The order of the low levels of BeLiHe⁷⁺ (isosceles triangle with apex angle 90°, R = 0.8 bohr)

Two electrons move in the continuum around fixed nuclei: Li and He are each a distance R from Be, at an angle of 90°, where R = 0.8. In atomic units Ĥ = h₁ + h₂ + 1/r₁₂, with h = −∇²/2 − 3/r_Li − 4/r_Be − 2/r_He. Energies omit the nuclear repulsion, 8/0.8 + 12/0.8 + 6/1.1314 ≈ 30.303. The point group is Cs, with Li at (0.56, 0, 0), Be at (−0.20, −0.25, 0) and He at (−0.45, 0.51, 0). Levels are numbered 1¹A′, 2¹A′, … in each sector. How much of their order can be proved?

Bounds are rounded outwards (lower ones down, upper ones up). Gaps come from the printed numbers.

The states of h below −2.94 are counted by the eigenvalues above 1 of its Birman–Schwinger kernel. Expanding that in 1518 Sturmians, with a bound on the rest, shows that eigenvalue number 15 is at most 0.966, so there are only 14: 10×a′ + 4×a″. Gaussian orbitals |i⟩ approximate those, and 5×a′ + 3×a″ more allow for correlation. Bounds on their residuals prove h ≥ Σ eᵢ|i⟩⟨i| − 2.94(1 − P), where P projects on all 22. These are the main ones used below, with their radius about the centre of charge, their mean inverse distance from each kind of centre (which shows where they sit) and their e:

orbital | √⟨r²⟩ | ⟨1/r_Li⟩ | ⟨1/r_Be⟩ | ⟨1/r_He⟩ | e
1a′ | 0.498 | 1.53 | 3.72 | 1.31 | −14.582
2a′ | 0.716 | 3.05 | 1.74 | 0.97 | −10.137
3a′ | 0.824 | 1.02 | 1.51 | 2.39 | −8.387
1a″ | 0.914 | 1.14 | 1.35 | 1.03 | −6.781
4a′ | 1.2 | 0.94 | 1.29 | 0.91 | −5.790

Without repulsion a configuration has its bare energy, the sum of its e. A state with an electron outside P is only known to lie above −14.582 − 2.94 = −17.522, a ceiling on every bound from these orbitals. Bazley's projection restores part of the repulsion: by Cauchy–Schwarz, 1/r₁₂ is at least the operator that is (Q r₁₂ Q)⁻¹ on a set Q of configurations and 0 elsewhere, so that replacement lowers every level. Here Q holds all 484 products, and the true Ĥ in the same space gives upper bounds (17 s). Each gap is relative to the level's distance below the one-electron ion at −14.579.

level | leading configuration (uncertified) | its bare energy | lower | upper | gap
1¹A′ | (1a′)² 98% | −14.582 − 14.582 = −29.164 | −27.138 | −26.961 | 1.4%
1³A′ | 1a′ 2a′ over 99% | −14.582 − 10.137 = −24.719 | −23.550 | −23.524 | 0.29%
2¹A′ | 1a′ 2a′ 96% | −14.582 − 10.137 = −24.719 | −23.078 | −22.935 | 1.7%
2³A′ | 1a′ 3a′ over 99% | −14.582 − 8.387 = −22.969 | −21.861 | −21.807 | 0.75%
3¹A′ | 1a′ 3a′ 97% | −14.582 − 8.387 = −22.969 | −21.625 | −21.464 | 2.3%
1³A″ | 1a′ 1a″ 99% | −14.582 − 6.781 = −21.363 | −20.257 | −20.227 | 0.53%
1¹A″ | 1a′ 1a″ 97% | −14.582 − 6.781 = −21.363 | −20.094 | −20.019 | 1.4%
3³A′ | 1a′ 4a′ 98% | −14.582 − 5.790 = −20.372 | −19.416 | −19.389 | 0.56%
4¹A′ | 1a′ 4a′ 96% | −14.582 − 5.790 = −20.372 | −19.283 | −19.208 | 1.6%
5¹A′ | (2a′)² 54% | −10.137 − 10.137 = −20.274 | −18.719 | −18.612 | 2.7%

The same calculation puts every other level at −18.562 or above, so exactly 6·1 + 4·3 = 18 states lie lower, counting each level's spin and spatial degeneracy. The proved order is 1¹A′ < 1³A′ < 2¹A′ < 2³A′ < 3¹A′ < 1³A″ < 1¹A″ < 3³A′ < 4¹A′ < 5¹A′.

Separate Temple–Lehmann bounds with correlated Gaussians narrow 1¹A′ to [−26.972612, −26.972416], 1³A′ to [−23.526697, −23.526070], 2¹A′ to [−22.9479, −22.9466], 3¹A′ to [−21.4865, −21.4838] and 1³A″ to [−20.23254, −20.23121].

Where one configuration makes up at least half of both a triplet and a singlet of the same symmetry, the best of these enclosures test Hund's rule. The means are those of the pure configuration in each spin:

configuration | levels | ⟨r₁₂⟩ | ⟨1/r₁₂⟩ | singlet − triplet | lower level
1a′ 2a′ | 1³A′, 2¹A′ | 0.938, 0.744 | 1.21, 1.85 | [0.578170, 0.580097] | triplet
1a′ 3a′ | 2³A′, 3¹A′ | 0.978, 0.855 | 1.18, 1.55 | [0.3205, 0.3772] | triplet
1a′ 1a″ | 1³A″, 1¹A″ | 1.00, 0.902 | 1.17, 1.43 | [0.13721, 0.21354] | triplet
1a′ 4a′ | 3³A′, 4¹A′ | 1.16, 1.12 | 1.01, 1.24 | [0.106, 0.208] | triplet